Is there a gap in a chain of 3 species with biased exchange?

Each site of an infinite chain has the states |0⟩, |1⟩, |2⟩, and H = Σhᵢ, where hᵢ acts on 2 consecutive sites as P₁ + P₂ + P₃, with orthogonal projectors on
P₁: |01⟩ − 3|10⟩
P₂: |02⟩ − 2|20⟩
P₃: |12⟩ − 3|21⟩
Bound Δ, the infimum of the positive spectrum over all finite defects and domain walls between zero-energy states.

All bounds are rounded outwards (lower ones down, upper ones up). The percentage after “at least” comes from the printed bounds, and is rounded down.

The moves conserve the counts N(1) and N(2). Up to period 3, the repeating patterns on which no term acts are 0, 1 and 2.

Upper bounds. H maps a finite defect in such patterns only to other shapes and positions of it, and any positive level among these is at least Δ (z is the Bloch phase per step, tried at ±1). A search of hundreds of defects for low levels gave these examples:
- …000 1 000… only hops, in steps of 1. On it 10H = 10 − 3z − 3z⁻¹. At z = 1 this is 2/5.
- …000 2 000… only hops, in steps of 1. On it 5H = 5 − 2z − 2z⁻¹. At z = 1 this is 1/5.

On 3 sites, h₁+h₂ splits the strings on which it acts into connected classes:
001 010 100 (and 3 more with this spectrum): [[1,−3,0], [−3,10,−3], [0,−3,9]]/10, eigenvalues 0, 7/10, 13/10
002 020 200 (and 1 more with this spectrum): [[1,−2,0], [−2,5,−2], [0,−2,4]]/5, eigenvalues 0, 3/5, 7/5
012 021 102 120 201 210: [[2,−3,−3,0,0,0], [−3,11,0,0,−4,0], [−3,0,11,−4,0,0], [0,0,−4,9,0,−3], [0,−4,0,0,9,−3], [0,0,0,−3,−3,18]]/10, characteristic polynomial x(x − 2)(100x² − 200x + 83)², eigenvalues 0, (10 − √17)/10 (×2), (10 + √17)/10 (×2), 2

Lower bounds. Let εₘ be the least nonzero level of m consecutive terms with open ends. Terms more than 1 apart commute, so their products are ≥ 0, and ‖h‖ ≤ 1. Squaring the block and adding its translates, as Knabe did, then gives Δ ≥ (mεₘ − 1)/(m − 1). A semidefinite program also finds a γ for which H² − γH splits into positive m-term pieces and positive distant products, so Δ ≥ γ.
m | largest matrix | εₘ ≥ | in the class of | Knabe | unknowns in the program | γ | seconds
2 | 6 | 0.5876 | 012 | 0.1752 | 3 | 0.199999 | 0.04
3 | 12 | 0.4246 | 0012 | 0.1369 | – | not run | 0.01
4 | 30 | 0.3462 | 00012 | 0.128 | – | not run | 0.02
5 | 90 | 0.3026 | 000012 | 0.128 | – | not run | 0.05
6 | 210 | 0.2760 | 0000012 | 0.1312 | – | not run | 0.2

A short certificate, checked exactly, is M = {h₁,h₂} + ΣᵢΣ_P aᵢ(P) Pᵢ ≥ 0, where h = ΣP:
projector | a₁, a₂ | 1 − Σa
P₁ | 1/2, 3/10 | 1/5
P₂ | 2/5, 2/5 | 1/5
P₃ | 1/3, 7/15 | 1/5
The anticommutators have total weight 1 at distance 1, as in H², and farther terms commute and have products ≥ 0. So the translates of M add up to at most H² − (1/5)H, and Δ ≥ 1/5. On each class of connected states on which a term acts, M is
001 010 100 (and 1 more with this spectrum): [[3,−12,9], [−12,50,−42], [9,−42,45]]/100, characteristic polynomial x(5000x² − 4900x + 273), eigenvalues 0, 0.0593, 0.921
002 020 200 (and 1 more with this spectrum): [[2,−6,4], [−6,18,−12], [4,−12,8]]/25, eigenvalues 0 (×2), 28/25
012 021 102 120 201 210: [[35,−69,−72,36,36,0], [−69,258,27,0,−168,36], [−72,27,267,−168,0,36], [36,0,−168,154,27,−183], [36,−168,0,27,153,−180], [0,36,36,−183,−180,657]]/300, eigenvalues 0, 0.00756, 0.0164, 1.19, 1.21, …
112 121 211 (and 1 more with this spectrum): [[14,−51,27], [−51,190,−111], [27,−111,90]]/300, characteristic polynomial x(90000x² − 88200x + 5369), eigenvalues 0, 0.0652, 0.915

The certificate meets the last defect's level, so Δ = 1/5 exactly. The level ε₆ exceeds Δ by at least 38%.